Casimir inequalities for a spin-½ Heisenberg strip with three sites, three triangles and one square per cell

Each cell n ∈ ℤ has spins aₙ, bₙ and cₙ of length ½ (ħ = 1), and

H = Σₙ [aₙ·bₙ + 2 (aₙ·cₙ + cₙ·bₙ₊₁ + aₙ·bₙ₊₁) + 4 (bₙ·aₙ₊₁ + bₙ·cₙ₊₁ + cₙ·aₙ₊₂)].

Bound the ground-state energy per cell, e, in exact rationals by adding angular momenta.

Bounds and percentage ranges are rounded outwards (lower ends down, upper ends up), but a fraction's decimal after ≈ is rounded to the nearest. The gap and percentages come from the printed bounds.

Averaged over n, let x = ⟨aₙ·bₙ⟩, y = ⟨aₙ·cₙ + cₙ·bₙ₊₁⟩/2, z = ⟨aₙ·bₙ₊₁⟩, u = ⟨bₙ·aₙ₊₁⟩ and v = ⟨bₙ·cₙ₊₁ + cₙ·aₙ₊₂⟩/2, so that e = x + 4y + 2z + 4u + 8v. A block here is two groups of spins, with one coupling inside each and one between them. The pairs in a group of total length A add up to [A(A + 1) − Σs(s + 1)]/2, and groups of lengths A ≥ B have a scalar product in [−B(A + 1), AB]. A block's lowest level, averaged over its images under the lattice's symmetries, is a linear inequality on the means, and a linear program combines these.

Single bonds give x ≥ −3/4, y ≥ −3/4, z ≥ −3/4, u ≥ −3/4 and v ≥ −3/4, so e ≥ −3/4 − 3 − 3/2 − 3 − 6 = −57/4 = −14.25.

Blocks of three spins:
- b₁·(a₁ + c₂) ≥ −½×(1 + 1), so x + v ≥ −1 (the last optimum had −3/2).
- (b₁ + a₂ + c₂)² ≥ 3/4 (spin ½ or more) puts its three pairs' sum at or above (3/4 − 3×3/4)/2, so y + u + v ≥ −3/4 (was −9/4).
- b₂·(a₁ + c₃) ≥ −½×(1 + 1), so z + v ≥ −1 (was −3/2).
- c₂·(b₁ + a₄) ≥ −½×(1 + 1), so v ≥ −1/2 (was −3/4).
Then e = (x + v) + 4(y + u + v) + 2(z + v) + v ≥ −1 − 3 − 2 − 1/2 = −13/2 = −6.5. An optimal point is x = −1/2, y = 1/16, z = −1/2, u = −5/16, v = −1/2.

Blocks of four spins:
- b₂·(a₁ + a₂ + c₃) ≥ −½×(3/2 + 1), so x + z + v ≥ −5/4 (was −3/2).
Then e = (x + z + v) + 4(y + u + v) + (z + v) + 2v ≥ −5/4 − 3 − 1 − 1 = −25/4 = −6.25. An optimal point is x = −1/4, y = 0, z = −1/2, u = −1/4, v = −1/2. Such blocks of five or six gain nothing in x, y, z, u and v alone.

Bring in the uncoupled p = ⟨aₙ·aₙ₊₂ + bₙ·bₙ₊₂⟩/2 and q = ⟨bₙ·aₙ₊₃⟩, which must cancel in the end:
- With b₂ + a₃ of length 0 or 1, 2 (b₂ + a₃)·(a₁ + c₁ + c₃) + 5 b₂·a₃ is at least 0 − 15/4 = −15/4 or −5 + 5/4 = −15/4, so 4y + 2z + 5u + 4v + 2p ≥ −15/4.
- With b₁ + a₂ + b₃ + a₄ of length 0, 1 or 2, 4 c₂·(b₁ + a₂ + b₃ + a₄) + b₁·a₂ + b₁·b₃ + b₁·a₄ + a₂·b₃ + a₂·a₄ + b₃·a₄ is at least 0 − 3/2 = −3/2, −4 − 1/2 = −9/2 or −6 + 3/2 = −9/2, so 8y + z + 2u + 8v + 2p + q ≥ −9/2.
- With b₁ + a₂ of length 0 or 1, −2 a₄·(b₁ + a₂) + b₁·a₂ is at least 0 − 3/4 = −3/4 or −1 + 1/4 = −3/4, so u − 2p − 2q ≥ −3/4.
- (b₁ + c₂ + a₄)² ≥ 3/4 (spin ½ or more) puts its three pairs' sum at or above (3/4 − 3×3/4)/2, so 2v + q ≥ −3/4.
Then e = (x + z + v) + (5/12)(4y + 2z + 5u + 4v + 2p) + (1/6)(8y + z + 2u + 8v + 2p + q) + (y + u + v) + (7/12)(u − 2p − 2q) + v + (2v + q) ≥ −5/4 − 25/16 − 3/4 − 3/4 − 7/16 − 1/2 − 3/4 = −6. An optimal point is x = −1/2, y = 0, z = −1/4, u = −1/4, v = −1/2, p = 0, q = 1/4.

All two-group blocks of up to six among nine consecutive spins (ordered a₁, b₁, c₁, a₂, …), with 16 unknowns, give e ≥ −5.8094 from 14 inequalities, a separate certificate that is not printed. The uncoupled p and q were picked with hindsight, by trying subsets of the means in this program's certificate.

From above, take products of blocks in which two groups at full length are coupled to their least total spin. The projection theorem gives the moments, and a bond between blocks has their product. Periods of 1, 2 and 3 cells were searched.
- Single spins, repeated every three cells: point a₁, b₁, c₁, c₃ up and a₂, b₂, c₂, a₃, b₃ down. Then x = 1/4, y = (4×1/4 − 2×1/4)/6 = 1/12, z = (−2×1/4 + 1/4)/3 = −1/12, u = (−2×1/4 + 1/4)/3 = −1/12 and v = −1/4, so e ≤ −23/12 ≈ −1.9167.
- Pairs, repeated every three cells: couple b₁ with a₂ to a singlet, so that ⟨b₁·a₂⟩ = −3/4; likewise c₁ with a₃; likewise b₂ with c₃; likewise b₃ with a₄; point c₂ up. Then x = 0, y = 0, z = 0, u = (−2×3/4 + 0)/3 = −1/2 and v = (4×0 − 2×3/4)/6 = −1/4, so e ≤ −4.
- Up to four spins, repeated every three cells: couple b₁ with c₂ to a singlet, so that ⟨b₁·c₂⟩ = −3/4; likewise c₁ with a₃; likewise b₃ with a₄; couple b₂ + a₅ (spin 1) with c₃ to total spin ½, pointing up, so that, for example, ⟨b₂·c₃⟩ = −1/2, ⟨bᶻ₂⟩ = 1/3 and ⟨cᶻ₃⟩ = −1/6. Then x = (2×0 + 1/9)/3 = 1/27, y = 0, z = 0, u = (2×0 − 3/4)/3 = −1/4 and v = (−2×3/4 − 2×1/2 + 2×0)/6 = −5/12, so e ≤ −116/27 ≈ −4.2963.

Numerically, weighted clusters of 13 spins certify e ≥ −5.318 (0.9 s for the best cluster tried), and a matrix-product state of bond dimension 32 certifies e ≤ −4.874 (2 s). The gap between the rational bounds −5.8094 (from all two-group blocks) and −116/27 is 1.51, about 31% of |e| ≈ 4.874. By the numerical bounds, the rational lower bound's own error is 32 to 62% of that gap.

The matrix-product state has x = −0.100, y = −0.0003, z = −0.191, u = −0.228, v = −0.435, p = 0.007 and q = 0.146 (uncertified). Its excess over −6, which includes its own error, is the sum of each inequality's slack times its multiplier:

inequality | slack | multiplier | product
x + z + v ≥ −5/4 | 0.524 | 1 | 0.524
4y + 2z + 5u + 4v + 2p ≥ −15/4 | 0.501 | 5/12 | 0.209
8y + z + 2u + 8v + 2p + q ≥ −9/2 | 0.531 | 1/6 | 0.089
y + u + v ≥ −3/4 | 0.087 | 1 | 0.087
u − 2p − 2q ≥ −3/4 | 0.216 | 7/12 | 0.126
v ≥ −1/2 | 0.065 | 1 | 0.065
2v + q ≥ −3/4 | 0.026 | 1 | 0.026

These products, from the rounded means, add up to 1.126.

With coupling J on the u and v bonds, e = x + 4y + 2z + Ju + 2Jv. Keep to coupled pairs. Other blocks then matter too:
- (a₁ + c₁ + b₂)² ≥ 3/4 (spin ½ or more) puts its three pairs' sum at or above (3/4 − 3×3/4)/2, so 2y + z ≥ −3/4.
- b₂·(a₁ + a₃ + c₃) ≥ −½×(3/2 + 1), so z + u + v ≥ −5/4.
- b₂·(a₁ + a₂ + a₃ + c₃) ≥ −½×(2 + 1), so x + z + u + v ≥ −3/2.
- With a₁ + b₂ of length 0 or 1, −2 c₁·(a₁ + b₂) + a₁·b₂ is at least 0 − 3/4 = −3/4 or −1 + 1/4 = −3/4, so −4y + z ≥ −3/4.

J | optimal x, y, z, u, v | e ≥
0 to 1 | −3/4, −1/4, −1/4, −1/4, −1/4 | −9/4 − (3/4)J
1 to 2 | −1/2, −1/4, −1/4, 0, −1/2 | −2 − J
2 to 4 | −1/4, −1/8, −1/2, −1/8, −1/2 | −7/4 − (9/8)J
4 to 6 | −1/4, 0, −1/2, −1/4, −1/2 | −5/4 − (5/4)J
6 to 8 | −1/4, 1/12, −5/12, −1/3, −1/2 | −3/4 − (4/3)J